The mixture A₁₀B₂ in a three-dimensional trap, with Gaussian forces

Ten bosons A of mass 2 and two bosons B of mass 1 move in ℝ³, each with p²/2m + ½mx² (ħ = ω = 1). A pair at distance r has V = 0.4 exp(−r²) for AA, V = 0.2 exp(−r²) for AB and V = 0.4 exp(−r²) for BB. E is the ground-state energy.

Bounds, including those on the pairs' levels, are rounded outwards (lower ones down, upper ones up). The gap and percentages come from the printed numbers.

The total mass is 20 + 2 = 22. Post's identity makes H − 3/2 a sum of pair terms ½wp² + ½kr² + V, with k = mm′/22 and w = (m + m′)²/(22mm′). Bazley's projection certifies their levels.
pair | number | k | w | √(wk) | first order | level ≥
AA | 45 | 2/11 | 2/11 | 0.1818 | 0.2727 + 0.1414 | 0.3901
AB | 20 | 1/11 | 9/44 | 0.13636 | 0.2045 + 0.0506 | 0.2488
BB | 1 | 1/22 | 2/11 | 0.09091 | 0.1364 + 0.0770 | 0.1891
So E ≥ 1.5 + 45 × 0.3901 + 20 × 0.2488 + 0.1891 = 24.2196.

The internal kinetic energy of A₁₀ and B₂ can be reshared, since any normalized mix of pᵢ − P/N, pⱼ − P′/N′ and two species' relative momentum is conjugate to r, with P and P′ their total momenta. A share s from N bosons of total mass M gives like pairs w = 4s/M, and n unlike pairs √w = Σ√(s(N − 1)²/Mn) + √((M + M′)²/22MM′n). A gives 0.884 (was 10/11) to AA and 0.116 (was 1/11) to AB; B gives 0.927 (was 10/11) to AB and 0.073 (was 1/11) to BB (0.33 s to optimize).
pair | w, rounded down | √(wk) | first order | level ≥
AA | 0.884 × 1/5 ≥ 0.17680 | 0.17929 | 0.2689 + 0.1429 | 0.3874
AB | [√(0.116 × 81/400) + √(0.927 × 1/40) + √(11/400)]² ≥ 0.22215 | 0.1421 | 0.2132 + 0.0487 | 0.2560
BB | 0.073 × 2 ≥ 0.14600 | 0.08146 | 0.1222 + 0.0857 | 0.1784
Now E ≥ 1.5 + 45 × 0.3874 + 20 × 0.2560 + 0.1784 = 24.2314.

From above take exp(−½Σar²), with a = 0.13 for AA, 0.076 for AB and 0.025 for BB. A pair has ⟨r²⟩ = (3/2)R and ⟨exp(−r²)⟩ = (1 + R)^(−3/2), where R is its resistance in a network of conductances a. Modes within A have stiffness 10 × 0.13 + 2 × 0.076 = 1.452 and within B have stiffness 10 × 0.076 + 2 × 0.025 = 0.81. Energies are rounded up.
pair | R | (3/4)a(1/m + 1/m′) | (3/4)kR | ⟨V⟩ | all such pairs
AA | 2/1.452 ≈ 1.37741 | 0.09750 | 0.18783 | 0.10912 | 17.75025
AB | (9/10)/1.452 + (1/2)/0.81 + 1/1.520 ≈ 1.895 | 0.08550 | 0.12921 | 0.04061 | 5.10640
BB | 2/0.81 ≈ 2.469 | 0.03750 | 0.08418 | 0.06191 | 0.18359
With the centre of mass, E ≤ 24.5403.

So 24.2314 ≤ E ≤ 24.5403. The gap 0.3089 is 5.3% of the trial state's Σ|⟨V⟩| = 5.78, and resharing closed 4% of Post's. Gaussians of the unrounded widths overshoot the reshared levels by totals of 0.2618 for AA, 0.0348 for AB and 0.0120 for BB, leaving 0.0003 for the trial state's extra kinetic energy and rounding.

Changing only AB gives:
V for AB | A's share to AB | Post | reshared | upper
−0.2 exp(−r²) | 0.223 | 22.183 | 22.390 | 22.727
0.1 exp(−r²) | 0.135 | 23.807 | 23.830 | 24.125
0.4 exp(−r²) | 0.1 | 24.887 | 24.888 | 25.303